Enclosing the natural occupation numbers of resorcinol

Resorcinol, C₆H₆O₂, has the SMILES Oc1cccc(O)c1, whose order numbers its heavy atoms. It is held planar, with these (y, z) in Å: O1 (1.11, 2.46), C2 (0.46, 1.26), C3 (−0.94, 1.28), C4 (−1.63, 0.08), C5 (−0.96, −1.15), C6 (0.44, −1.16), O7 (1.17, −2.31), C8 (1.15, 0.05), H on O1 (2.07, 2.31), H on O7 (0.57, −3.07). The other hydrogens lie on the outer bisectors, with C–H = 1.09 Å. Ĥ is the Coulomb Hamiltonian of 10 π electrons (48 more are frozen) in 8 orbitals: π₁² π₂² π₃² π₄² π₅² of Hartree–Fock (RHF) in cc-pVDZ, and the 3 virtual π combinations closest to the STO-3G space. Its rounded integrals define a finite-basis problem, not the continuum one. Energies are in mEh, with totals counted from E(RHF) = −380.453 Eh. The Fock levels are π₁ −600 (33% on O7), π₂ −575 (45% on O1), π₃ −463 (22% on C4), π₄ −332 (44% on C8), π₅ −308, π₆ 239 (36% on C4), π₇ 248 (33% on C6) and π₈ 466. Percentages are uncertified weights of orbitals on atoms and, below, of vectors in excitations i → a of the RHF determinant (only the largest are listed).

ψ is the lowest of 1176 ¹A′ states (in Cs), and n₁ ≥ … ≥ n₈ are the eigenvalues of its spin-summed one-electron density matrix. Given sharp floors L under its energy and β under the next level, bound them from the energies E and occupations of trial states φ: configuration interaction truncated by excitation rank. Bounds are rounded outwards. Widths are taken from the printed bounds; other table entries, intermediate steps and diagnostics use unrounded values.

As an exception, sums of occupations come from their rounded bounds. The margin (±) from Weyl's inequality is rounded up.

The second ¹A′ level (45% π₅ → π₆), rounded down, is β = 178. A verified Cholesky factorization of Ĥ − β plus a rank-one term proves that only ψ lies below it (this step needs the whole matrix, and is not timed below). A converged Temple bound gives L ≈ −63.260. By Eckart, the angle between φ and ψ has sin²θ ≤ (E − L)/(β − L). Half of any orbital's occupation is a probability, sin²α, and no measurement separates two states by more than their angle, so α moves by at most θ. By min–max this holds for each n_k.

CISD lies 3.7876 above L, so θ ≤ arcsin √(3.7876/241.260) ≈ 0.1257. Its n₆ = 0.0618 has α = 0.1767, so ψ's lies between 2 sin²(0.1767 − θ) and 2 sin²(0.1767 + θ), in [0.005, 0.178]. Its n₅ = 1.9407 has α = 1.3977, so ψ's lies between 2 sin²(1.3977 − θ) and 2 sin²(1.3977 + θ), in [1.826, 1.996]. Weyl's inequality with the trace distance gives only n₆ = 0.0618 ± 0.251, which does not even prove it positive. The last column divides by the uncertified true n₆ = 0.0739.
φ | dimension | ms to find φ | E − L | θ ≤ | true θ (uncertified) | n₅ of φ | of ψ | n₆ of φ | of ψ | width/n₆
RHF | 1 | <0.1 | 63.3 | 0.538 | 0.30 | 2 | [1.475, 2] | 0 | [0, 0.525] | 7.1
CISD | 136 | 1 | 3.79 | 0.126 | 0.057 | 1.9407 | [1.826, 1.996] | 0.0618 | [0.005, 0.178] | 2.3
CISDT | 466 | 16 | 2.70 | 0.107 | 0.045 | 1.9372 | [1.842, 1.990] | 0.0652 | [0.011, 0.161] | 2.0
CISDTQ | 901 | 75 | 0.0310 | 0.0114 | 0.0036 | 1.9289 | [1.920, 1.938] | 0.0737 | [0.065, 0.083] | 0.24
CISDTQ5 | 1126 | 130 | 0.0243 | 0.0101 | 0.0031 | 1.9289 | [1.921, 1.937] | 0.0738 | [0.066, 0.082] | 0.22

With CISDTQ5's θ ≤ 0.0101:
occupation | φ's natural orbital | in φ | α | in ψ
n₁ | 72% π₁ | 1.9991 | 1.5500 | [1.9980, 1.9998]
n₂ | 94% π₂ | 1.9989 | 1.5476 | [1.9977, 1.9997]
n₃ | 72% π₃ | 1.9685 | 1.4450 | [1.963, 1.974]
n₄ | 56% π₅ | 1.9303 | 1.3830 | [1.922, 1.938]
n₅ | 57% π₄ | 1.9289 | 1.3811 | [1.921, 1.937]
n₆ | 96% π₆ | 0.0738 | 0.1932 | [0.066, 0.082]
n₇ | 96% π₇ | 0.0703 | 0.1886 | [0.063, 0.078]
n₈ | 100% π₈ | 0.0302 | 0.1232 | [0.0255, 0.0354]

The weak occupations, from n₆ on, add up to [0.154, 0.196], while 10 less the others gives [0.151, 0.199]. Between 0.02 and 1.98, a common rule for choosing active orbitals, lie n₃ to n₈, and provably no others. Lowering L by 0.1 would widen n₆ to [0.057, 0.092], by 1 to [0.032, 0.131] and by 10 to [0, 0.296].

Varying O1–C2 (moving its two sides rigidly), with new orbitals, CISDTQ5 gives:
O1–C2 | E − L | β − L | θ ≤ | n₅ of φ | of ψ | n₆ of φ | of ψ
1.20 Å | 0.0196 | 245 | 0.00896 | 1.9334 (π₄) | [1.926, 1.940] | 0.0700 (π₆) | [0.063, 0.077]
1.36 Å | 0.0243 | 241 | 0.0101 | 1.9289 (π₄) | [1.921, 1.937] | 0.0738 (π₆) | [0.066, 0.082]
1.50 Å | 0.0267 | 239 | 0.0106 | 1.9264 (π₄) | [1.918, 1.935] | 0.0763 (π₆) | [0.068, 0.085]
1.60 Å | 0.0279 | 239 | 0.0109 | 1.9247 (π₄) | [1.916, 1.933] | 0.0780 (π₆) | [0.069, 0.087]